Replacing the long-range repulsion in the cation of 3-aminoacrolein by a short-range lower bound

The neutral parent is C₃H₅NO, with the SMILES NC=CC=O. Its five heavy atoms, numbered in that order, have one π orbital each, and the four bonds are 1–2–3–4–5. The Hamiltonian is H = −t Σ hᵢⱼ + Σ εᵢnᵢ + U Σ nᵢ↑nᵢ↓ + Σ Vᵢⱼ(nᵢ − zᵢ)(nⱼ − zⱼ), where hᵢⱼ = Σσ (c†ᵢσ cⱼσ + h.c.) hops along a bond. Here t = 2.4 eV and U = 8 eV. The site energy εᵢ is −8 eV on nitrogen 1, −4 eV on oxygen 5, and 0 elsewhere. The core charge zᵢ is 2 on atom 1, and 1 elsewhere. The geometry is idealized as flat, with bonds of 1.4 Å and 120° angles; 1–2–3–4 and 2–3–4–5 are trans. The last sum has each pair of atoms once. At r Å apart, Vᵢⱼ is the screened form U/(2√(1 + 0.6117r²)) rounded to 0.01 eV, which at the shortest distances gives 2.70 eV at 1.40 Å, 1.87 eV at 2.42 Å and 1.31 eV at 3.70 Å.

E₀ is the lowest energy of this finite Pariser–Parr–Pople model with five π electrons. How much of the repulsion can a short-range model keep, while staying below it as an operator?

Bounds are rounded outwards (lower ones down, upper ones up), and the uniform repulsion W is rounded down. Errors come from the printed numbers.

Up to one-body terms the repulsion is ½Σᵢⱼ Vᵢⱼnᵢnⱼ, with Vᵢᵢ = U. Its rows are:
atom 1: 8.00, 2.70, 1.87, 1.31, 1.02
atom 2: 2.70, 8.00, 2.70, 1.87, 1.31
atom 3: 1.87, 2.70, 8.00, 2.70, 1.87
atom 4: 1.31, 1.87, 2.70, 8.00, 2.70
atom 5: 1.02, 1.31, 1.87, 2.70, 8.00

Put xᵢ = nᵢ − ρᵢ, with ρ = (1.46, 0.72, 0.86, 0.78, 1.18) rounded from the density of H's numerical ground state, so that Σxᵢ = 0; all eigenvalues below are on such neutral vectors. If V − W is positive semidefinite on them, dropping ½x·(V − W)x can only lower the energy. This is Onsager's argument, and it leaves the repulsion W and a one-body potential. The simpler model's ground state, tried in the full H, also gives an upper bound. A uniform on-site W can be as large as V's least eigenvalue, 4.883 eV, whose charge pattern is (0.20, −0.51, 0.63, −0.51, 0.20). With W = 4.88 eV, the dropped term's mean in H's numerical ground state is spread over V's eigenvectors as follows.

eigenvalue v | ⟨x²⟩ along it | ½(v − 4.88)⟨x²⟩
4.883 | 0.5331 | 0.001
5.101 | 0.5349 | 0.059
5.987 | 0.3532 | 0.195
8.009 | 0.1203 | 0.188

A small semidefinite program then chooses, for each of two ranges, a W that is positive semidefinite on neutral vectors and makes that mean nearly least, and V − W ⪰ 0 is checked exactly after rounding. The table has each entry where some W isn't 0.

atom or pair | V | W on-site | W up to one bond
1 | 8.00 | 5.82 | 6.99
2 | 8.00 | 4.47 | 6.11
3 | 8.00 | 5.21 | 5.11
4 | 8.00 | 4.49 | 6.13
5 | 8.00 | 5.77 | 6.95
1–2 | 2.70 | 0 | 1.38
2–3 | 2.70 | 0 | 0.32
3–4 | 2.70 | 0 | 0.34
4–5 | 2.70 | 0 | 1.39

Each interacting model's energy is certified by Cholesky factorization in every spin sector, in about 0.03 s. The best determinant found gives −20.935 eV, which is 0.629 eV above the last row's upper bound. Errors are measured from that bound, as shares of this correlation energy.

W | largest eigenvalue of V − W | dropped term's mean in H's state | Σ⟨nᵢ↑nᵢ↓⟩ in the simpler model | E₀ ≥ | E₀ ≤ | lower bound's error
none (Hartree) | 8.01 | 4.205 | 1.23 | −26.691 | −20.322 | 815%
uniform on-site | 3.13 | 0.443 | 1.00 | −22.035 | −21.534 | 75%
on-site | 2.83 | 0.284 | 0.99 | −21.870 | −21.540 | 49%
up to one bond | 0.29 | 0.072 | 0.97 | −21.638 | −21.563 | 12%
all of V | 0.00 | 0.000 | 0.97 | −21.565 | −21.564 | –

Cutting V off in the fluctuations x, while keeping the one-body potential, isn't safe. Taking U alone or U and the bonds' Vᵢⱼ as W leaves least eigenvalues of −3.12 and −2.82 eV in V − W, and gives energies of about −19.754 and −21.429 eV, both above E₀.